Anticommutation bounds for the Kitaev model in a field on an 8-site fragment of the triangular lattice

With Pauli matrices X, Y, Z on 8 sites, H is the sum of
−XᵢXⱼ on i–j = 1–3, 4–5, 6–8
−2YᵢYⱼ on i–j = 1–4, 2–3, 5–8, 6–7
−2ZᵢZⱼ on i–j = 3–4, 5–6
−Zᵢ on every site
Bound its lowest eigenvalue E₀.

Bounds, including those on the stars' eigenvalues, are rounded outwards (lower ones down, upper ones up). Percentages come from the printed bounds.

The 17 terms alone give E₀ ≥ −11×1 − 6×2 = −23. If strings P anticommute in pairs, (Σ cP)² = Σ c². Split H into such groups, and add up their minima:
  −X₁X₃ − 2Y₂Y₃ − Z₃ ≥ −√6
  −X₄X₅ − 2Y₁Y₄ − 2Z₃Z₄ ≥ −3
  −X₆X₈ − 2Y₆Y₇ − 2Z₅Z₆ ≥ −3
  −2Y₅Y₈ − Z₅ ≥ −√5
  the 6 terms left, one by one, ≥ −6
So E₀ ≥ −√6 − 2×3 − √5 − 6×1 ≥ −16.686.

Halving some terms between two groups does better:
  −0.5X₁X₃ − Y₁Y₄ − 2Z₃Z₄ ≥ −√5.25
  −0.5X₁X₃ − Y₂Y₃ − Z₃ ≥ −1.5
  −0.5X₄X₅ − Y₁Y₄ − Z₄ ≥ −1.5
  −0.5X₄X₅ − Y₅Y₈ − Z₅ ≥ −1.5
  −0.5X₆X₈ − Y₆Y₇ − 2Z₅Z₆ ≥ −√5.25
  −0.5X₆X₈ − Y₆Y₇ − Z₆ ≥ −1.5
  −Y₂Y₃ − Z₂ ≥ −√2
  −Y₅Y₈ − Z₈ ≥ −√2
  −Z₁ ≥ −1
  −Z₇ ≥ −1
So E₀ ≥ −2×√5.25 − 4×1.5 − 2×√2 − 2×1 ≥ −15.412.

Or split H into stars, each with the field on a site and half of each of its bonds. Their lowest eigenvalues are at least −1.5 for {1,8}, −1.415 for {2,7} and −2.292 for {3,4,5,6}, so E₀ ≥ −14.998.

From above, take a stabilizer state with Z₁ = Z₂ = Z₃ = Z₄ = Z₅ = Z₆ = Z₇ = Z₈ = +1. Then Z₃Z₄ = Z₃·Z₄ = +1 and Z₅Z₆ = Z₅·Z₆ = +1. The other 7 terms average 0, as each anticommutes with one of these (X₁X₃ with Z₁, X₄X₅ with Z₄, X₆X₈ with Z₆, Y₁Y₄ with Z₁, Y₂Y₃ with Z₂, Y₅Y₈ with Z₅, Y₆Y₇ with Z₆). So E₀ ≤ −2×2 − 8×1 = −12.

Diagonalization certifies −14.25105 ≤ E₀ ≤ −14.25104. Relative to that upper bound, the groups are 8.1% off, the stars 5.2% and the stabilizer state 16%. A moment bound minimizes ⟨H⟩ requiring only ⟨O†O⟩ ≥ 0, for O in the span of 1 and:
  the 24 single Paulis (52 moments after symmetry): E₀ ≥ −16.088, 13% off
  the 17 terms, knowing only which anticommute (Lovász): E₀ ≥ −14.791, 3.8% off
  the terms, with their true products (64 moments): E₀ ≥ −14.441, 1.3% off
  + all strings on a site or bond (448 moments, 0.2 s): E₀ ≥ −14.2533, 0.016% off
  + products of touching terms (519 moments, 0.3 s): E₀ ≥ −14.25124, 0.0014% off
  + products of any two terms (1080 moments, 2 s): E₀ ≥ −14.25105, <0.001% off

Uncertified means of each type of term:
term | Lovász | last relaxation | a ground state
XX | 0.242 | 0.183 | 0.183
YY | 0.541 | 0.472 | 0.472
ZZ | 0.806 | 0.760 | 0.760
Z | 0.815 | 0.861 | 0.861